Exactly solvable pieces for the spin-1 Heisenberg model on a 3/8-depleted square lattice, J = (1, 1, 1)

Spins 1 sit on an infinite square lattice with 3/8 of its sites removed. Its 2D cell has five sites (A1, A2, B1, B2, C), and A2(1,0) is A2 shifted by (1,0) cells. Each cell's six bonds form three symmetry classes:
class 1, J₁ = 1: A1–A2, A1–A2(1,0) (making chains)
class 2, J₂ = 1: B1–C, B2–C(0,−1) (making three-site paths)
class 3, J₃ = 1: A1–B2, A2–B1 (making dimers)
H = Σ J Sᵢ·Sⱼ counts each bond once, with ħ = 1. Bound the ground-state energy per site, e.

Decimal bounds are rounded outwards (lower ones down, upper ones up). Gaps and percentages come from the printed numbers.

Let cₖ be the mean of ⟨S·S⟩ over class k. The classes have 2/5, 2/5 and 2/5 bonds per site, so e = (2/5)c₁ + (2/5)c₂ + (2/5)c₃. An operator inequality on a small piece, averaged over its symmetry copies, constrains c₁, c₂ and c₃ in any state. Minimizing e under such constraints gives a lower bound. A piece's sites are numbered as listed, and a sum of spins shares its letter with its quantum number.

Single bonds allow −2 ≤ c₁, c₂, c₃ ≤ 1, so e ≥ −12/5, with the optimum c = (−2, −2, −2).

Stars.
(a) On the two-arm star {B1, A2, C}, K = S₂+S₃ and T = S₁+K give S₁·K = (1/2)T(T+1) − (1/2)K(K+1) − 1, with minimum −3 at (K, T) = (2, 1) (next −2 at (1, 0), then −1 at (1, 1) and (2, 2)). Its bonds 1–3 (class 2) and 1–2 (class 3) give c₂ + c₃ ≥ −3, which the last optimum's −4 violates.
(b) The two-arm star {C, B1, B2(0,1)} has the levels of (a). Its two bonds of class 2 give 2c₂ ≥ −3, which the last optimum's −4 violates.
(c) On the three-arm star {A1, A2, B2, A2(1,0)}, K = S₂+S₃+S₄ and T = S₁+K give S₁·K = (1/2)T(T+1) − (1/2)K(K+1) − 1, with minimum −4 at (K, T) = (3, 2) (next −3 at (2, 1), then −2 at (1, 0)). Its bonds 1–2, 1–4 (class 1) and 1–3 (class 3) give 2c₁ + c₃ ≥ −4, which the last optimum's −6 violates.
By (a), (b) and (c), e = (1/5)(c₂ + c₃) + (1/10)(2c₂) + (1/5)(2c₁ + c₃) ≥ −3/5 − 3/10 − 4/5 = −17/10, now at c = (−5/4, −3/2, −3/2).

Trial states give upper bounds.
Put A2, B2 and C down and A1 and B1 up, reversing with each step along the second axis. Then 2 of 2, 2 of 2 and 2 of 2 bonds are antiparallel, so c = (−1, −1, −1) and e ≤ −6/5 = −1.2.
On each antiparallel bond, with i up and j down, now apply exp(−2iθ SˣᵢSʸⱼ), and write s = sin θ, u = cos θ. These gates commute, and a partner of spin S shortens a site's mean spin by u^(2S). Summing 2S over a site's partners gives m = 6 (A1, A2) and 4 (B1, B2, C). With g = uᵐ⁻¹, a gated bond's ⟨S·S⟩ is multiplied by gᵢgⱼ + s(gᵢ + gⱼ):
  c₁ = −u¹⁰ − 2su⁵
  c₂ = −u⁶ − 2su³
  c₃ = −u⁸ − su³ − su⁵
At s = 0.21, c ≈ (−1.1733, −1.2660, −1.2188) and e ≤ −1.4632.

Each row keeps the pieces above it, except in the last column. Gaps run from the exact fractions above to the −1.4632 of the gated state, relative to its magnitude.
pieces added | inequalities kept for these pieces (the strongest for each left side) | e ≥ | gap | e ≥ from these and single bonds
single bonds | 6 | −2.4000 | 64% | −2.4000
stars | 5 | −1.7000 | 16% | −1.7000
Of the inequalities kept in all rows together, two aren't printed above, as no bound in the table needs them.

So −1.7000 ≤ e ≤ −1.4632. The gated state leaves slack 0.5152 in (a), 0.4680 in (b) and 0.4346 in (c). Multiplied by 1/5, 1/10 and 1/5, that is 43.5%, 19.8% and 36.7% of the gap of 0.2368. With e ≤ −1.4632, the inequalities above force −1.842 ≤ c₁ ≤ −0.658; −1.500 ≤ c₂ ≤ −0.658; c₃ ≤ −0.316.

Varying J₃ alone also uses:
  2c₁ ≥ −3, from equal weights on the two-arm star {A1, A2, A2(1,0)}
The bound is then a broken line:
J₃ | optimal c | e ≥
0 to 1/2 | (−3/2, −3/2, −1) | −6/5 − (2/5)J₃
1/2 to 3/2 | (−5/4, −3/2, −3/2) | −11/10 − (3/5)J₃
3/2 to 2 | (−1, −1, −2) | −4/5 − (4/5)J₃